An exciton in a dielectric quantum well

Both carriers lie in the midplane of a slab of width L = 2, with 3/2 times its surroundings' permittivity, so v = 1/r + 2Σ 0.2ⁿ/√(r² + 4n²) over n ≥ 1. In excitonic units the relative motion in the continuum plane has H = −½∇² + V, with V = −v. Enclose E, the lowest level with angular momentum m = 1.

Bounds are rounded outwards (lower ones down, upper ones up), and coefficients so as to lower each tangent and raise the parabola. Gaps and percentages come from the printed numbers.

On radial functions, with measure r dr, H = −½(d²/dr² + (1/r)d/dr) + 0.5/r² + V. Near 0, v ≈ 1/r + 0.2231, and far out v ≈ 1.5/r − 1.875/r³. Since V ≥ −1.5/r, the Coulomb level with no nodes, n = 3/2, gives E ≥ −1.5²/(2·1.5²) = −1/2. V is convex in 1/r, so it lies above its tangent at r = 2, −0.0878 − 1.15/r. Hence E ≥ −0.0878 − 1.15²/(2·1.5²) ≥ −0.3817. V is concave in r², so it lies below the parabola −0.634 + 0.01931r² that touches at r = 3.2. Its frequency is ω = √0.03862, so E ≤ −0.634 + 2ω ≤ −0.24.

The positive function ψ = r (r + 2.4)^(0.456) exp(−(257/300)r) has
  Hψ/ψ = V − 66049/180000 + 1/r + 0.67564/(r + 2.4) + 0.124032/(r + 2.4)².
Interval arithmetic shows that this exceeds −0.371 everywhere, so by Barta's theorem E does too.
Some values, each from the unrounded v:
r | r·v | V | tangent | parabola | Hψ/ψ
0.08 | 1.02 | −12.7 | −14.5 | −0.634 | −0.297
0.3 | 1.07 | −3.55 | −3.92 | −0.632 | −0.321
0.6 | 1.13 | −1.88 | −2.00 | −0.627 | −0.342
1 | 1.20 | −1.20 | −1.24 | −0.615 | −0.359
2 | 1.32 | −0.662 | −0.663 | −0.557 | −0.369
3 | 1.39 | −0.463 | −0.471 | −0.460 | −0.367
4 | 1.42 | −0.356 | −0.375 | −0.325 | −0.365
6 | 1.46 | −0.243 | −0.279 | 0.0612 | −0.361
10 | 1.48 | −0.148 | −0.203 | 1.30 | −0.360

Temple's E ≥ ⟨H⟩ − variance/(ρ − ⟨H⟩) needs a floor ρ under all but one level of m = 1. The tangent at r = 4.7, with n = 5/2, gives −0.0191 − 1.352²/(2·2.5²) ≥ −0.1654. That is used as ρ. The trial φ = r (1 + (73/300)r)exp(−0.91r) has Hφ = r (−0.1038 − (604513/6000000)r)exp(−0.91r) + (V + 1/r)φ, so ⟨H⟩ ≈ 0.28622 − 0.65177 = −0.36555, the first term being kinetic, with variance 6.58e-6. Subtracting 6.58e-6/0.200 gives E ≥ −0.3656.

Lehmann's and Ritz's bounds from r (1 + (α − 2/3)r)exp(−αr), with a geometric sequence of α chosen afresh in each row. The moments (uncertified) are Ritz's, and the variance is that of the mixture with the highest Temple bound. Gaps are relative to the binding at the best upper bound.
functions | first α | ratio | ⟨r⟩ | ⟨v⟩ | variance | lower | upper | gap/binding | seconds, given the α
1 | 0.91 | – | 2.60 | 0.652 | 6.6e-6 | −0.365580 | −0.365546 | 9.3e-5 | 0.006
2 | 0.75 | 1.2 | 2.59 | 0.653 | 5.8e-6 | −0.365578 | −0.365548 | 8.2e-5 | 0.007
3 | 0.88 | 1.3 | 2.59 | 0.653 | 1.1e-7 | −0.36555304 | −0.36555253 | 1.4e-6 | 0.008
5 | 0.9 | 1.3 | 2.59 | 0.653 | 1.2e-8 | −0.365552611 | −0.365552586 | 6.8e-8 | 0.01

So −0.365552611 ≤ E ≤ −0.365552586. Half of the variance comes from r < 1.3 with one function, and from r < 7.8 with 5. Relative to the binding energy, the earlier lower bounds fall short of the best upper one by 37% (Coulomb), 4.4% (tangent) and 1.5% (Barta).

Varying L:
L | tangent | parabola | lower | upper
0.7 | −0.4606 | −0.27 | −0.44037 | −0.44036
1.4 | −0.4126 | −0.254 | −0.39306 | −0.39305
2 | −0.3817 | −0.24 | −0.36556 | −0.36555
2.8 | −0.3516 | −0.2261 | −0.33973 | −0.33972
5.6 | −0.2972 | −0.1915 | −0.29298 | −0.29297